# Decoupling the two spins with squares of Cholesky vectors: one O–H σ bond and four lone pairs of [Cl···H···OOH]⁻ with H1 1.98 Å from Cl and 1.01 Å from O3

The reacting complex [Cl···H···OOH]⁻, with H1 1.98 Å from Cl and 1.01 Å from O3, in a straight line. It lies in the xy plane. We keep 10 electrons in 6 localized RHF/6-31G* orbitals, and freeze the other 26. Filled in the mean field: 1 = s(Cl), 2 = σ(H1–O3), 3 = p(Cl), 4 = p′(Cl), 5 = pz(Cl). Empty: 6 = σ*(H1–O3). The exchange integrals (pq|pq) listed below are rounded up, to keep the repulsion positive.

H = Σ h_pq E_pq + ½ Σ (pq|rs) (E_pq E_rs − δ_qr E_ps), where E_pq = a†_p↑ a_q↑ + a†_p↓ a_q↓. It is defined by these rounded integrals, in millihartree, with h_pq = h_qp and (pq|rs) = (qp|rs) = (rs|pq). Any others are zero.
h11 = −4467, h22 = −3405, h33 = −3770, h44 = −3713, h55 = −3713, h66 = −2550, h12 = −32, h13 = −84, h14 = 3, h16 = 161, h23 = −57, h24 = 2, h26 = −159, h34 = 2, h36 = 199, h46 = −4
(11|11) = 565, (11|22) = 217, (11|33) = 504, (11|44) = 508, (11|55) = 508, (11|66) = 276, (22|22) = 880, (22|33) = 239, (22|44) = 206, (22|55) = 206, (22|66) = 690, (33|33) = 495, (33|44) = 443, (33|55) = 443, (33|66) = 298, (44|44) = 503, (44|55) = 447, (44|66) = 255, (55|55) = 503, (55|66) = 255, (66|66) = 659
(12|12) = 2, (13|13) = 109, (14|14) = 109, (15|15) = 109, (16|16) = 13, (23|23) = 6, (24|24) = 1, (25|25) = 1, (26|26) = 167, (34|34) = 28, (35|35) = 28, (36|36) = 34, (45|45) = 28, (46|46) = 4, (56|56) = 4
(11|12) = 5, (11|16) = −35, (11|23) = −1, (11|26) = 35, (11|36) = −63, (11|46) = 1, (22|12) = −19, (22|13) = 47, (22|14) = −1, (22|16) = 20, (22|23) = −11, (22|26) = −109, (22|34) = −1, (22|36) = 85, (22|46) = −2, (33|12) = 6, (33|13) = −1, (33|16) = −21, (33|23) = 2, (33|26) = 41, (33|36) = −50, (33|46) = 1, (44|12) = 4, (44|13) = −3, (44|16) = −30, (44|26) = 31, (44|36) = −50, (44|46) = 1, (55|12) = 4, (55|13) = −3, (55|16) = −30, (55|26) = 31, (55|36) = −51, (55|46) = 1, (66|12) = −8, (66|13) = 59, (66|14) = −1, (66|16) = 11, (66|23) = 9, (66|26) = 8, (66|34) = −1, (66|36) = 74, (66|46) = −1
(12|13) = −3, (12|23) = 2, (12|26) = 10, (12|36) = −2, (13|16) = −23, (13|23) = 8, (13|26) = 12, (13|36) = 15, (14|24) = 1, (14|34) = −3, (14|46) = −10, (15|25) = 1, (15|35) = −3, (15|56) = −10, (16|26) = −4, (16|36) = 10, (23|26) = 26, (23|36) = 5, (24|34) = −1, (25|35) = −1, (26|36) = 3, (34|46) = −6, (35|56) = −6, (36|46) = −1

Proved bounds are rounded outwards, and the gaps between them come from the printed numbers. Means, estimates and other approximate numbers below are rounded one at a time, so a list of them can miss its exact total in the last digit, and one that shows as zero may just be small. The bounds and gains that are used to compare choices come from unrounded coefficients, so a proof with rounded ones can differ from them. Choices that are combined are tuned again together, so their gains do not simply add.

The aim is to bound the lowest energy E of 10 electrons from below. Every level has a state with five electrons of each spin. One spin then has 6 states, against 36 for both together. So the plan is to pay for the repulsion between opposite spins with squares, and to solve what is left for each spin exactly.

## A trial state

H is small enough to diagonalize numerically, so we use the ground state and its energy to choose a short trial state, allowing up to seven configurations and 26 determinants in all. For an upper bound, mix these configurations, where |222220⟩ means a†_1↑ a†_1↓ a†_2↑ a†_2↓ a†_3↑ a†_3↓ a†_4↑ a†_4↓ a†_5↑ a†_5↓ acting on the vacuum, and so on:
φ1 = |222220⟩
φ2 = |202222⟩
φ3 = |220222⟩
The determinant |222220⟩ has the energy −2·4467 − 2·3405 − 2·3770 − 2·3713 − 2·3713 + 565 + 880 + 495 + 503 + 503 + 4·217 + 4·504 + 4·508 + 4·508 + 4·239 + 4·206 + 4·206 + 4·443 + 4·443 + 4·447 − 2·2 − 2·109 − 2·109 − 2·109 − 2·6 − 2·1 − 2·1 − 2·28 − 2·28 − 2·28 = −21148. By the Slater–Condon rules, the lower triangle of ⟨φi|H + 21148|φj⟩ is
φ1: 0
φ2: 167, 2263
φ3: 34, 6, 1958
Take ψ = 50 φ1 − 4 φ2 − φ3. Then ⟨ψ|H + 21148|ψ⟩ = −31986 and ⟨ψ|ψ⟩ = 2517, so E ≤ −21148 − 31986/2517 ≤ −21160.7.

## The repulsion between the spins

For one spin, let δn1 be the occupation of orbital 1 less its value in φ1, let T12 = a†_1 a_2 + a†_2 a_1, and so on, and let X_pq be δn_p for p = q and T_pq for p < q. Then
H = −10388 + H↑ + H↓ + C, with C = Σ (pq|rs) X_pq↑ X_rs↓.
Here H↑ has all the terms that act only on up electrons, along with the mean field of the down electrons in φ1, and likewise H↓. Eliminate δn6, since the δn add up to zero, and factorize C by Cholesky's method, each time taking the largest remaining diagonal element among the T that excite φ1. With the vectors rounded, and their weights lowered to keep the rest positive,
C = 165 L1↑ L1↓ + 33 L2↑ L2↓ + 9 L3↑ L3↓ + 3 L4↑ L4↓ + 3 L5↑ L5↓ + C′
L1 = T26 + 0.16 δn1 − 0.7 δn2 + 0.2 δn3 + 0.14 δn4 + 0.14 δn5 + 0.06 T12 + 0.07 T13 − 0.02 T16 + 0.16 T23 + 0.02 T36
L2 = T36 − 4.05 δn1 + 0.39 δn2 − 3.67 δn3 − 3.67 δn4 − 3.7 δn5 − 0.06 T12 + 0.44 T13 + 0.3 T16 + 0.13 T23 − 0.01 T26 − 0.03 T46
L3 = T16 − 0.54 δn1 + 0.28 δn2 + 0.5 δn3 − 0.42 δn4 − 0.39 δn5 + 0.08 T12 − 2.72 T13 − 0.08 T23 − 0.06 T26 + 0.02 T36 + 0.03 T46
L4 = T56 − 2.5 T15 − 1.5 T35
L5 = T46 − 0.47 δn1 − 0.17 δn2 − 0.45 δn3 − 0.38 δn4 − 0.39 δn5 − 0.02 T12 + 0.3 T13 − 2.52 T14 + 0.01 T16 + 0.04 T23 − 1.51 T34
Exact elimination shows that the matrix of C′ is positive too, so C′ is a sum of more such terms.

## The plain squares

The square (L↑ + L↓)² shows that L↑ L↓ ≥ −½ L↑² − ½ L↓². Using this for every term cancels the repulsion within each spin too, and leaves each spin the one-electron operator
F = −5491 − 316.5 δn1 − 437.5 δn2 + 128 δn3 + 164.5 δn4 + 164.5 δn5 + 557.5 δn6 − 28 T12 − 6.5 T13 + T14 − 21.5 T16 − 71.5 T23 + 2 T24 − 53 T26 + 0.5 T34 − 66.5 T36
Its lowest eigenvalue, rounded down and checked in exact arithmetic, gives Onsager's bound, E ≥ −10388 − 2·5503.3 = −21394.6, which is about 233.9 below the upper bound. In φ1, each T_ia from a filled to an empty orbital has ⟨T_ia²⟩ = 1, so these squares have the mean Σ (ia|ia) = 13 + 167 + 34 + 4 + 4 = 222.

## Squares that nearly vanish

Let A be the anti-Hermitian partner of L, with a†_i a_a − a†_a a_i in place of each such T_ia, and no other terms. Then L + A annihilates φ1. For any w > 0 and any y,
w |L↑ + y A↑ + L↓/4w|² = ½ L↑ L↓ + w |L↑ + y A↑|² + L↓²/16w,
where |B|² = B†B, and the same square with the spins exchanged pays for the other half. The plain square has w = ¼ and y = 0. With y near 1, a larger w lowers φ1 less, but lowers the state that L excites more. Suppose that L has the weight K, and that the state excited by its first T lies Δ above φ1 in F. If nothing else mattered, the best values would be w = √(Δ² + K²)/4K and y = Δ/√(Δ² + K²), and would raise the bound by K + Δ − √(Δ² + K²).

That estimate takes each vector alone, and ignores all other states and terms. The last column is what each really adds to those above it, with every w and y tuned (computed, not proved).

| vector | K | Δ | estimated w | estimated gain | computed gain |
| --- | --- | --- | --- | --- | --- |
| L1 | 165 | 995 | 1.5 | 151.4 | 139.0 |
| L2 | 33 | 429.5 | 3.3 | 31.7 | 59.2 |
| L3 | 9 | 874 | 24.3 | 9.0 | 10.2 |
| L4 | 3 | 393 | 32.8 | 3.0 | 3.1 |
| L5 | 3 | 393 | 32.8 | 3.0 | 2.9 |

Treat L1, L2, L3, L4 and L5, and keep the plain squares for the rest. Each spin is then left with the matrix F − Σ K (w |L + y A|² + L²/16w − ½ L²). Rounding can spoil the best w and y, so for a proof we tune them three times, with different safety margins, and keep the best rounded set.
Tuning gives (w, y) = (1.24, 0.99) for L1, (w, y) = (0.67, 1.11) for L2, (w, y) = (0.95, 1.11) for L3, (w, y) = (1.47, 1.07) for L4 and (w, y) = (1.38, 1.07) for L5. With one spin's occupations written in a row, the diagonal elements of its matrix are then about
111110: −5396, 111101: −5264, 111011: −5259, 110111: −5324, 101111: −5302, 011111: −4881
Its lowest eigenvector has a weight of about 1.00 on the mean field, and its lowest eigenvalue is at least −5396.2. So E ≥ −10388 − 2·5396.2 = −21180.4.

The lower bound is at most 19.7 below the upper bound. Evaluating each nonnegative part in ψ shows where that slack lies.

| part | slack |
| --- | --- |
| the squares for L1 | 2.7 |
| the squares for L2 | 6.6 |
| the squares for L3 | 1.5 |
| the squares for L4 | 0.3 |
| the squares for L5 | 0.3 |
| the plain squares for the rest of C | 6.5 |
| each spin's matrix, above its lowest eigenvalue | 1.8 |

We also tried measuring each X in the squares from a new centre, found by a numerical search. A proof with the new centres raises the bound by only about 1.0, so keep the simpler one.

## Result

So −21180.4 ≤ E ≤ −21160.7 is proved for this Hamiltonian. The window is 19.7 millihartree wide, against the 12.7 by which the upper bound lies below the mean-field determinant. Diagonalizing in floating point gives E ≈ −21161.1, which isn't part of the proof.

# The same method for one O–H σ bond and four lone pairs of [Cl···H···OOH]⁻ with H1 2.57 Å from Cl and 0.97 Å from O3

The reacting complex [Cl···H···OOH]⁻, with H1 2.57 Å from Cl and 0.97 Å from O3, in a straight line. It lies in the xy plane. We keep 10 electrons in 6 localized RHF/6-31G* orbitals, and freeze the other 26. Filled in the mean field: 1 = s(Cl), 2 = σ(H1–O3), 3 = p(Cl), 4 = p′(Cl), 5 = pz(Cl). Empty: 6 = σ*(H1–O3). The exchange integrals (pq|pq) listed below are rounded up, to keep the repulsion positive.

H = Σ h_pq E_pq + ½ Σ (pq|rs) (E_pq E_rs − δ_qr E_ps), where E_pq = a†_p↑ a_q↑ + a†_p↓ a_q↓. It is defined by these rounded integrals, in millihartree, with h_pq = h_qp and (pq|rs) = (qp|rs) = (rs|pq). Any others are zero.
h11 = −4364, h22 = −3160, h33 = −3638, h44 = −3621, h55 = −3621, h66 = −2155, h12 = −13, h13 = −54, h14 = 3, h16 = 88, h23 = −12, h24 = 1, h26 = −75, h34 = 1, h36 = 171, h46 = −8
(11|11) = 565, (11|22) = 176, (11|33) = 503, (11|44) = 508, (11|55) = 508, (11|66) = 209, (22|22) = 884, (22|33) = 191, (22|44) = 171, (22|55) = 171, (22|66) = 706, (33|33) = 492, (33|44) = 442, (33|55) = 442, (33|66) = 225, (44|44) = 502, (44|55) = 446, (44|66) = 199, (55|55) = 502, (55|66) = 199, (66|66) = 667
(12|12) = 1, (13|13) = 108, (14|14) = 109, (15|15) = 109, (16|16) = 5, (23|23) = 2, (24|24) = 1, (25|25) = 1, (26|26) = 172, (34|34) = 28, (35|35) = 28, (36|36) = 14, (45|45) = 28, (46|46) = 2, (56|56) = 2
(11|12) = 3, (11|13) = −1, (11|16) = −18, (11|26) = 23, (11|36) = −46, (11|46) = 2, (22|12) = −11, (22|13) = 31, (22|14) = −2, (22|16) = 8, (22|23) = −14, (22|24) = 1, (22|26) = −107, (22|34) = −1, (22|36) = 51, (22|46) = −2, (33|12) = 3, (33|13) = −1, (33|16) = −12, (33|23) = 1, (33|26) = 27, (33|36) = −40, (33|46) = 2, (44|12) = 3, (44|13) = −2, (44|16) = −15, (44|26) = 21, (44|36) = −38, (44|46) = 2, (55|12) = 3, (55|13) = −2, (55|16) = −15, (55|26) = 21, (55|36) = −38, (55|46) = 2, (66|12) = −6, (66|13) = 39, (66|14) = −2, (66|16) = 5, (66|23) = −2, (66|26) = −3, (66|34) = −1, (66|36) = 48, (66|46) = −2
(12|13) = −1, (12|26) = 4, (12|36) = −1, (13|16) = −16, (13|23) = 3, (13|26) = 7, (13|36) = 7, (13|46) = −1, (14|16) = 1, (14|24) = 1, (14|34) = −1, (14|36) = −1, (14|46) = −5, (15|25) = 1, (15|35) = −1, (15|56) = −5, (16|26) = −2, (16|36) = 3, (23|26) = 14, (23|36) = 1, (24|26) = −1, (26|36) = 1, (34|46) = −4, (35|56) = −4, (36|46) = −1

The aim is to bound the lowest energy E of 10 electrons from below. Every level has a state with five electrons of each spin. One spin then has 6 states, against 36 for both together.

## A trial state

H is small enough to diagonalize numerically, so we use the ground state and its energy to choose a short trial state, allowing up to seven configurations and 26 determinants in all. For an upper bound, mix these configurations, where |222220⟩ means a†_1↑ a†_1↓ a†_2↑ a†_2↓ a†_3↑ a†_3↓ a†_4↑ a†_4↓ a†_5↑ a†_5↓ acting on the vacuum, and so on:
φ1 = |222220⟩
φ2 = |202222⟩
The determinant |222220⟩ has the energy −2·4364 − 2·3160 − 2·3638 − 2·3621 − 2·3621 + 565 + 884 + 492 + 502 + 502 + 4·176 + 4·503 + 4·508 + 4·508 + 4·191 + 4·171 + 4·171 + 4·442 + 4·442 + 4·446 − 2·1 − 2·108 − 2·109 − 2·109 − 2·2 − 2·1 − 2·1 − 2·28 − 2·28 − 2·28 = −20461. By the Slater–Condon rules, the lower triangle of ⟨φi|H + 20461|φj⟩ is
φ1: 0
φ2: 172, 2249
Take ψ = 50 φ1 − 4 φ2. Then ⟨ψ|H + 20461|ψ⟩ = −32816 and ⟨ψ|ψ⟩ = 2516, so E ≤ −20461 − 32816/2516 ≤ −20474.0.

## The repulsion between the spins

For one spin, let δn1 be the occupation of orbital 1 less its value in φ1, let T12 = a†_1 a_2 + a†_2 a_1, and so on, and let X_pq be δn_p for p = q and T_pq for p < q. Then
H = −10061 + H↑ + H↓ + C, with C = Σ (pq|rs) X_pq↑ X_rs↓.
Eliminate δn6, since the δn add up to zero, and factorize C by Cholesky's method, each time taking the largest remaining diagonal element among the T that excite φ1. Stop when that element is 2 millihartree or less. With the vectors rounded, and their weights lowered to keep the rest positive,
C = 166 L1↑ L1↓ + 13 L2↑ L2↓ + 4 L3↑ L3↓ + C′
L1 = T26 + 0.15 δn1 − 0.6 δn2 + 0.17 δn3 + 0.14 δn4 + 0.14 δn5 + 0.02 T12 + 0.04 T13 − 0.01 T16 + 0.08 T23 − 0.01 T24 + 0.01 T36
L2 = T36 − 6.74 δn1 + 0.29 δn2 − 6.31 δn3 − 6.17 δn4 − 6.17 δn5 − 0.07 T12 + 0.5 T13 − 0.07 T14 + 0.22 T16 + 0.06 T23 − 0.05 T26 − 0.07 T46
L3 = T16 − 0.8 δn1 + 0.27 δn2 + 0.31 δn3 − 0.49 δn4 − 0.49 δn5 + 0.05 T12 − 3.99 T13 + 0.28 T14 − 0.01 T23 − 0.05 T26 + 0.04 T36 + 0.05 T46
Exact elimination shows that the matrix of C′ is positive too, so C′ is a sum of more such terms.

## The plain squares

The square (L↑ + L↓)² shows that L↑ L↓ ≥ −½ L↑² − ½ L↓². Using this for every term cancels the repulsion within each spin too, and leaves each spin the one-electron operator
F = −5297.5 − 292.5 δn1 − 504.5 δn2 + 166 δn3 + 182 δn4 + 182 δn5 + 490 δn6 − 8.5 T12 − 3.5 T13 − T14 − 10 T16 − 31.5 T23 + 2.5 T24 − 50.5 T26 − 0.5 T34 − 50 T36 + 4 T46
Its lowest eigenvalue, rounded down and checked in exact arithmetic, gives Onsager's bound, E ≥ −10061 − 2·5307.3 = −20675.6, which is about 201.6 below the upper bound. In φ1, each T_ia from a filled to an empty orbital has ⟨T_ia²⟩ = 1, so these squares have the mean Σ (ia|ia) = 5 + 172 + 14 + 2 + 2 = 195.

## Squares that nearly vanish

The last column is what each really adds to those above it, with every w and y tuned (computed, not proved).

| vector | K | Δ | estimated w | estimated gain | computed gain |
| --- | --- | --- | --- | --- | --- |
| L1 | 166 | 994.5 | 1.5 | 152.2 | 145.9 |
| L2 | 13 | 324 | 6.2 | 12.7 | 32.3 |
| L3 | 4 | 782.5 | 48.9 | 4.0 | 4.5 |

Treat L1, L2 and L3, and keep the plain squares for the rest.
Tuning gives (w, y) = (1.32, 1.02) for L1, (w, y) = (0.64, 1.22) for L2 and (w, y) = (0.97, 1.16) for L3. With one spin's occupations written in a row, the diagonal elements of its matrix are then about
111110: −5216, 111101: −5110, 111011: −5111, 110111: −5173, 101111: −5175, 011111: −4713
Its lowest eigenvector has a weight of about 1.00 on the mean field, and its lowest eigenvalue is at least −5216. So E ≥ −10061 − 2·5216 = −20493.

The lower bound is at most 19.0 below the upper bound.

| part | slack |
| --- | --- |
| the squares for L1 | 2.3 |
| the squares for L2 | 3.5 |
| the squares for L3 | 0.7 |
| the plain squares for the rest of C | 11.2 |
| each spin's matrix, above its lowest eigenvalue | 1.1 |
| rounding of the total and of the rows above | 0.2 |

We also tried measuring each X in the squares from a new centre, found by a numerical search. A proof with the new centres raises the bound by only about 1.0, so keep the simpler one.

## Result

So −20493.0 ≤ E ≤ −20474.0 is proved for this Hamiltonian. The window is 19.0 millihartree wide, against the 13 by which the upper bound lies below the mean-field determinant. Diagonalizing in floating point gives E ≈ −20474.3, which isn't part of the proof.